Ground-state bootstrap of a Kerr oscillator with one-photon driving

A bosonic mode a has, with no cut-off on the number of quanta,
  H = a†²a² − a†a + 0.25(a† + a) − 0.25(a†²a + a†a²) + 0.1(a†³a + a†a³).
Bound its lowest eigenvalue E₀ on both sides.

Bounds, including derived ones, are rounded outwards (lower ones down, upper ones up). Widths and growth factors come from the printed numbers.

Means are taken in a ground state, averaged over complex conjugation, so they are real. The equation of motion is
  [a, H] = 0.3a†²a + 2a†a² + 0.1a³ − 0.5a†a − 0.25a² − a + 0.25
For y(m, n) = ⟨a†ᵐaⁿ⟩, stationarity is the recursion
  0.1(m − 3n) y(m + 2, n) + 2(m − n) y(m + 1, n + 1) + 0.1(3m − n) y(m, n + 2) − 0.25(m − 2n) y(m + 1, n) − 0.25(2m − n) y(m, n + 1) − 0.3n(n − 1) y(m + 1, n − 1) + (m − n)(m + n − 2) y(m, n) + 0.3m(m − 1) y(m − 1, n + 1) + 0.25n(n − 2) y(m, n − 1) − 0.25m(m − 2) y(m − 1, n) − 0.1n(n − 2)(n − 1) y(m, n − 2) + 0.1m(m − 2)(m − 1) y(m − 2, n) = 0
Some of its first cases, as ⟨[O, H]⟩ = 0, are
  O = a: 0.1⟨a³⟩ + 2.3⟨a†a²⟩ − 0.25⟨a²⟩ − 0.5⟨a†a⟩ − ⟨a⟩ + 0.25 = 0
  O = a²: 0.2⟨a⁴⟩ + 4⟨a†a³⟩ + 0.6⟨a†²a²⟩ − 0.5⟨a³⟩ − ⟨a†a²⟩ + 0.6⟨a†a⟩ = 0
  O = a†a²: −0.1⟨a†a⁴⟩ + 2.5⟨a†²a³⟩ − 0.75⟨a†²a²⟩ + 1.6⟨a†a²⟩ − 0.25⟨a²⟩ = 0
  O = a³: 0.3⟨a⁵⟩ + 6⟨a†a⁴⟩ + 0.9⟨a†²a³⟩ − 0.75⟨a⁴⟩ − 1.5⟨a†a³⟩ + 3⟨a³⟩ + 1.8⟨a†a²⟩ − 0.75⟨a²⟩ + 0.6⟨a⟩ = 0
No operator lowers the ground energy, so ⟨O†[H, O]⟩ ≥ 0:
  O = a: −0.4⟨a†a³⟩ − 2⟨a†²a²⟩ + 0.75⟨a†a²⟩ + ⟨a†a⟩ − 0.25⟨a⟩ ≥ 0
  O = a†: 0.4⟨a†a³⟩ + 2⟨a†²a²⟩ − 0.75⟨a†a²⟩ + 0.6⟨a²⟩ + 3⟨a†a⟩ − 0.75⟨a⟩ − 1 ≥ 0
  O = a†a: −0.4⟨a†a³⟩ + 0.25⟨a†a²⟩ − 0.25⟨a⟩ ≥ 0
  O = a²: −0.8⟨a†²a⁴⟩ − 4⟨a†³a³⟩ + 1.5⟨a†²a³⟩ − 0.6⟨a†a³⟩ ≥ 0
  O = a†²: 0.8⟨a†²a⁴⟩ + 4⟨a†³a³⟩ − 1.5⟨a†²a³⟩ + 4.6⟨a†a³⟩ + 24⟨a†²a²⟩ − 7⟨a†a²⟩ + 4.8⟨a²⟩ + 24⟨a†a⟩ − 5⟨a⟩ ≥ 0

For a short certificate, H equals −1.16 + v†Gv, where the positive pivots of G's Gaussian elimination show that it is a sum of squares:
  v = (a², a†a, a, a†, 1), G = [0.211, 0.1, −0.0013, 0, −0.016; 0.1, 0.789, −0.191, −0.0577, −0.924; −0.0013, −0.191, 0.05293, 0.016, 0.236; 0, −0.0577, 0.016, 0.00607, 0.0717; −0.016, −0.924, 0.236, 0.0717, 1.15393], pivots ≈ 0.21, 0.74, 0.0040, 0.0012, 0.020
So E₀ ≥ −1.16.

By themselves, squares O†O with O above degree 2 add nothing, since their leading terms can't cancel. They count in the rows that impose both ⟨O†O⟩ ≥ 0 and ⟨O†[H, O]⟩ ≥ 0. The table has the least and greatest ⟨H⟩ that the constraints allow, for all O up to a degree, from exactly checked semidefinite duals. The width between them is relative to 0.676, the best upper bound's gain over the best coherent state, whose energy is about −0.398.

constraints | free moments | lower | upper | width | seconds
squares only | 8 | −1.0843 | none | — | 0.009
both, degree 2 | 9 | −1.0843 | −0.144 | 1.4 | 0.02
both, degree 3 | 12 | −1.0756 | −0.964 | 0.17 | 0.05
both, degree 4 | 15 | −1.074217346 | −1.074217340 | 8.9×10⁻⁹ | 0.09

A trial state with 70 oscillator states gives E₀ ≤ −1.074217345. With constraints left out at degree 3, each bound's distance from the opposite end of the best interval, [−1.074217346, −1.074217345], grows by the factor in brackets:

restriction | lower | upper
O above degree 2 only annihilates | −1.0763 (×1.5) | −0.372 (×6.4)
O above degree 2 has at most one creation operator | −1.0763 (×1.5) | −0.389 (×6.2)
⟨O†[H, O]⟩ ≥ 0 only to degree 2, stationarity kept | −1.0757 (×1.1) | −0.440 (×5.8)
⟨O†O⟩ only to degree 2 | −1.0775 (×2.4) | −0.859 (×2.0)

With ⟨H⟩ at most the trial state's energy, the constraints bound other means, beside uncertified values.

mean of | certified at degree 3 | an optimum with squares only
a†a | [0.957, 1.014] | 1.03
a†²a² | [0.026, 0.094] | 0.12
a† + a | [−0.532, −0.480] | −0.50
a†² + a² | [−0.305, −0.282] | −0.37

The best coherent state, rounded to a = −0.6, gives E₀ ≤ −0.396. On the Fock states |0⟩, |1⟩, |2⟩, |3⟩,
  H = [0, 0.25, 0, 0; 0.25, −1, 0, 0.1√6; 0, 0, 0, −0.25√3; 0, 0.1√6, −0.25√3, 3],
and the vector (−0.23, 1, −0.03, −0.06) gives E₀ ≤ −1.07353. The ratio ⟨a†²a²⟩/⟨a†a⟩² is in [0.025, 0.103], so the number distribution is narrower than Poisson's.